Ground-space overlaps and the gap of a qutrit chain with a matrix-product ground state

On an infinite chain with the states |0⟩, |1⟩, |2⟩, Ω has amplitudes ⋯A(s₁)A(s₂)⋯, where
A(0) = [[0,3,0], [0,0,−2], [0,0,0]]
A(1) = [[0,0,0], [2,0,0], [0,1,0]]
A(2) = [[1,0,0], [0,2,0], [0,0,−1]]
In H = Σhᵢ, each h projects 3 adjacent sites on the kernel of their density matrix in Ω. Bound the bulk gap Δ.

All bounds are rounded outwards (lower ones down, upper ones up). Percentages come from the printed bounds.

The entries of A(s₁)A(s₂)A(s₃) give the 3-site states that occur in Ω:
(1,1): 6|012⟩ + 12|021⟩ + 6|201⟩ + |222⟩
(1,2): −6|001⟩ + 18|010⟩ + 12|022⟩ + 6|202⟩ + 3|220⟩
(1,3): 6|002⟩ − 12|020⟩ − 6|200⟩
(2,1): −4|011⟩ + 12|101⟩ + 2|122⟩ + 4|212⟩ + 8|221⟩
(2,2): −4|012⟩ + 2|021⟩ + 12|102⟩ + 6|120⟩ − 4|201⟩ + 12|210⟩ + 8|222⟩
(2,3): 4|010⟩ − 2|022⟩ − 12|100⟩ + 4|202⟩ − 8|220⟩
(3,1): 2|112⟩ + 4|121⟩ − 2|211⟩
(3,2): −2|101⟩ + 6|110⟩ + 4|122⟩ − 2|212⟩ + |221⟩
(3,3): 2|102⟩ − 4|120⟩ + 2|210⟩ − |222⟩
They span 9 of 27 dimensions. Products of length 2 span all 3×3 matrices and 3 sites have exactly 9 zero-energy states. So on any longer stretch those differ only by their end indices, and Ω is the infinite chain's only one.

Lower bounds. Let εₘ be the least nonzero level of m consecutive terms with open ends. Terms more than 2 apart commute, so their products are ≥ 0, and ‖h‖ ≤ 1. Squaring the block and adding its translates, as Knabe did, then gives Δ ≥ (mεₘ − 2²)/(m − 2), which no length below makes positive. A semidefinite program also finds a γ for which H² − γH splits into positive m-term pieces and positive distant products, so Δ ≥ γ.
m | largest matrix | εₘ ≥ | unknowns in the program | γ | seconds
3 | 51 | 0.7906 | 458 | 0.753 | 0.2
4 | 141 | 0.7791 | – | not run | 0.05
5 | 393 | 0.7788 | – | not run | 0.4

The transfer map E(X) = ΣA(s)XA(s)ᵀ is [[1,9,0], [4,4,4], [0,1,1]] on X₁₁,X₂₂,X₃₃, [[2,−6], [2,−2]] on X₁₂,X₂₃ (likewise transposed) and −1 on X₁₃ (likewise transposed). From (x + 4)(x + 1)²(x − 1)(x − 9)(x² + 8)² = 0 its top eigenvalue is λ = 9, with left eigenvector L = diag(1, 2, 1) and right R = diag(9, 8, 1). The next in modulus is −4, so the correlation length is 1.23.

Inner products of n-site ground states are entries of Eⁿ, here block by block:
E²: [[37,45,36], [20,56,20], [4,5,5]]; [[−8,0], [0,−8]]; 1
E³: [[217,549,216], [244,424,244], [24,61,25]]; [[−16,48], [−16,16]]; −1
They fix δ = ‖G_XY G_YZ − G_XYZ‖, where G projects on the zero-energy states of adjacent stretches X, Y, Z. Following Fannes, Nachtergaele and Werner, cover the chain by blocks XY of m terms, s = |X| = |Z| sites apart. Each is at least εₘ(1 − G), and those projectors add up to an operator with gap at least 1 − 2δ. Averaging over the s placements gives Δ ≥ (s/m)εₘ(1 − 2δ):
3+2+3 sites: δ ≤ 0.203, Δ ≥ (3/3)·0.7906·0.594 ≥ 0.469
3+3+3 sites: δ ≤ 0.103, Δ ≥ (3/4)·0.7791·0.794 ≥ 0.463
4+3+4 sites: δ ≤ 0.0957, Δ ≥ (4/5)·0.7788·0.8086 ≥ 0.503
Nachtergaele's martingale method instead sorts an excitation by the leftmost site Z at which it leaves the ground space. If YZ has n sites and m terms, X is infinite and δ√n < 1, then Δ ≥ εₘ(1 − δ√n)²/m:
∞+4+1 sites: δ ≤ 0.0424, δ√5 ≤ 0.095, Δ ≥ 0.7906·0.905²/3 ≥ 0.215
∞+5+1 sites: δ ≤ 0.0206, δ√6 ≤ 0.051, Δ ≥ 0.7791·0.949²/4 ≥ 0.175
∞+6+1 sites: δ ≤ 0.00801, δ√7 ≤ 0.022, Δ ≥ 0.7788·0.978²/5 ≥ 0.148

One site has density matrix [[40,0,0], [0,40,0], [0,0,37]]/117. A single mode Σₓe^(ikx)(Oₓ − ⟨O⟩)Ω is orthogonal to Ω, so Δ is at most its energy f/S, where f and S are the Fourier sums over all x of ⟨O₀†HOₓ⟩ and of the connected Cₓ = ⟨O₀†Oₓ⟩. Cₓ and S come from unrounded values. Leaving out each O that repeats a bound:
O | ⟨O⟩ | C₀, C₁, C₂ | f | k | S | Δ ≤
|0⟩⟨0| | 40/117 | 0.225, −0.0998, 0.0292 | 0.388 − 0.236 cos k − 0.000745 cos 2k | π | 0.535 | 1.17
|0⟩⟨1| | 0 | 40/117, −32/351, 32/3159 | 0.660 − 0.286 cos k + 0.0119 cos 2k | π | 64/117 | 1.76
|0⟩⟨2| | 0 | 37/117, 64/1053, −242/9477 | 0.402 + 0.144 cos k + 0.00455 cos 2k | π/2 | 245/657 | 1.07
|2⟩⟨0| | 0 | 40/117, 64/1053, −242/9477 | 0.673 + 0.181 cos k − 0.0115 cos 2k | π/2 | 0.399 | 1.72
|2⟩⟨2| | 37/117 | 0.216, 40/1521, −0.0117 | 0.492 + 0.179 cos k − 0.0635 cos 2k | 2π/3 | 0.212 | 2.05
Optimizing a plane wave of one tensor that replaces the A's on 1, 2, 3, 4 sites (18, 54, 162, 486 parameters, 1 s) gives Δ ≤ 0.818, 0.814, 0.814, 0.814 at k = π.

So 0.753 ≤ Δ ≤ 0.814, a width of 7.5% of the upper bound. Overlapping blocks reach 62% of the upper bound, and the martingale method 26%.